A two-dimensional donor in a half disc: hypervirial bounds

In effective atomic units, H = −½∇² − 1/r acts in the 2D continuum region r < 6, 0 < φ < π, with ψ = 0 at r = 6 and ψ = 0 on the flat part of the boundary. Use moments of the density to locate E, the second level with the angular factor sin φ, and its force on the wall at r = R = 6, meaning −∂E/∂R at fixed potential. Levels are counted within that sector.

Bounds, including intermediate ones, are rounded outwards (lower ones down, upper ones up). Gaps come from the printed numbers.

With r = 6x and e = 72E, u = √r × (radial function) obeys −u″ + Qu = eu, where Q = (3/4)/x² − 12/x. Let ∫u² dx = 1 and w = u′(1)². For g(0) = 0, the commutator with g∂ + ∂g gives ⟨Dg⟩ = g(1)w, where Dg = ½g‴ + 2(e − Q)g′ − Q′g. So
  g = x: w = 2e + 12⟨1/x⟩
  g = x²: w = 4e⟨x⟩ − (3/2)⟨1/x⟩ + 36
  g = x³: w = 6e⟨x²⟩ + 60⟨x⟩
  g = x⁴: w = 8e⟨x³⟩ + (15/2)⟨x⟩ + 84⟨x²⟩
  g = x⁵: w = 10e⟨x⁴⟩ + 24⟨x²⟩ + 108⟨x³⟩
  g = x⁶: w = 12e⟨x⁵⟩ + (105/2)⟨x³⟩ + 132⟨x⁴⟩
  g = x⁷: w = 14e⟨x⁶⟩ + 96⟨x⁴⟩ + 156⟨x⁵⟩
  g = x⁸: w = 16e⟨x⁷⟩ + (315/2)⟨x⁵⟩ + 180⟨x⁶⟩
If Dg > 0 inside and g(1) ≤ 0, the two sides have opposite signs, so no level has that e. Dg is linear in e, so checking two energies excludes all between. The windows below are placed knowing the levels, from local-energy bounds.

g = 4x − 128x² + 748x³ − 1741x⁴ + 1970x⁵ − 1095x⁶ + 242x⁷ has g(1) = 0 and
  x·Dg = e(8x − 512x² + 4488x³ − 13928x⁴ + 19700x⁵ − 13140x⁶ + 3388x⁷) + 240 − 4608x + (63645/2)x² − 98964x³ + (310545/2)x⁴ − 121308x⁵ + 37752x⁶.
At e = −7 that is 240 − 4664x + (70813/2)x² − 130380x³ + (505537/2)x⁴ − 259208x⁵ + 129732x⁶ − 23716x⁷, which stays above 0.5 on 0 < x < 1, coming closest near x = 0.47.
At e = −1 that is 240 − 4616x + (64669/2)x² − 103452x³ + (338401/2)x⁴ − 141008x⁵ + 50892x⁶ − 3388x⁷, which stays above 1.3 on 0 < x < 1, coming closest near x = 0.14.
This excludes −7 ≤ e ≤ −1.

g = x + 7x² − 232x³ + 1202x⁴ − 2637x⁵ + 2900x⁶ − 1588x⁷ + 347x⁸ has g(1) = 0 and
  x·Dg = e(2x + 28x² − 1392x³ + 9616x⁴ − 26370x⁵ + 34800x⁶ − 22232x⁷ + 5552x⁸) + 3/2 + 252x − 4905x² + 37680x³ − 132546x⁴ + 230352x⁵ − (386151/2)x⁶ + 62460x⁷.
At e = 2 that is 3/2 + 256x − 4849x² + 34896x³ − 113314x⁴ + 177612x⁵ − (246951/2)x⁶ + 17996x⁷ + 11104x⁸, which stays above 0.36 on 0 < x < 1, coming closest near x = 0.55.
At e = 7 that is 3/2 + 266x − 4709x² + 27936x³ − 65234x⁴ + 45762x⁵ + (101049/2)x⁶ − 93164x⁷ + 38864x⁸, which stays above 0.57 on 0 < x < 1, coming closest near x = 0.16.
This excludes 2 ≤ e ≤ 7.

g = −x² − 25x³ + 367x⁴ − 1813x⁵ + 4546x⁶ − 6455x⁷ + 5269x⁸ − 2311x⁹ + 423x¹⁰ has g(1) = 0 and
  x·Dg = e(−4x² − 150x³ + 2936x⁴ − 18130x⁵ + 54552x⁶ − 90370x⁷ + 84304x⁸ − 41598x⁹ + 8460x¹⁰) + 3/2 − 36x + (2505/2)x² − 12684x³ + 42861x⁴ − 19608x⁵ − (354225/2)x⁶ + 393780x⁷ − (649749/2)x⁸ + 96444x⁹.
At e = 31 that is 3/2 − 36x + (2257/2)x² − 17334x³ + 133877x⁴ − 581638x⁵ + (3027999/2)x⁶ − 2407690x⁷ + (4577099/2)x⁸ − 1193094x⁹ + 262260x¹⁰, which stays above 0.17 on 0 < x < 1, coming closest near x = 0.18.
At e = 36 that is 3/2 − 36x + (2217/2)x² − 18084x³ + 148557x⁴ − 672288x⁵ + (3573519/2)x⁶ − 2859540x⁷ + (5420139/2)x⁸ − 1401084x⁹ + 304560x¹⁰, which stays above 0.058 on 0 < x < 1, coming closest near x = 0.42.
This excludes 31 ≤ e ≤ 36.

Local-energy bounds show that the second level is the only one between e = 7 and 31, with the next Δ ≈ 50.4 higher. For each degree of g, linear programs extend chains of excluded windows inwards from those two values until the steps become small, each aimed part of the way to the known level and checked exactly. On what is left, any g with g(1) = 1 puts w between the extremes of Dg.
degree | new windows | e ≥ | e ≤ | gap/Δ | w ≥ | w ≤ | seconds
4 | 0 | 7 | 31 | 0.48 | 46 | 101 | 0.06
6 | 0 | 7 | 31 | 0.48 | 46 | 98 | 0.09
8 | 3 | 11 | 31 | 0.40 | 55 | 98 | 0.2
10 | 9 | 12.5 | 16.7 | 0.083 | 58.7 | 67.4 | 0.3
12 | 23 | 15.67 | 16.18 | 0.010 | 65.4 | 66.5 | 0.8
14 | 5 | 15.75 | 16.16 | 0.0081 | 65.56 | 66.41 | 0.4
16 | 7 | 15.90 | 16.10 | 0.0040 | 65.88 | 66.28 | 0.6
The best of these give 0.2208 ≤ E ≤ 0.2237, and the force w/(2R³) = w/432 lies between 0.15250 and 0.15343.

The eigenfunction has e ≈ 16.06, ⟨1/x⟩ ≈ 2.840, ⟨x⟩ ≈ 0.5365 and ⟨x²⟩ ≈ 0.3530 (uncertified), so the first relation reads w ≈ 32.12 + 34.08 ≈ 66.2.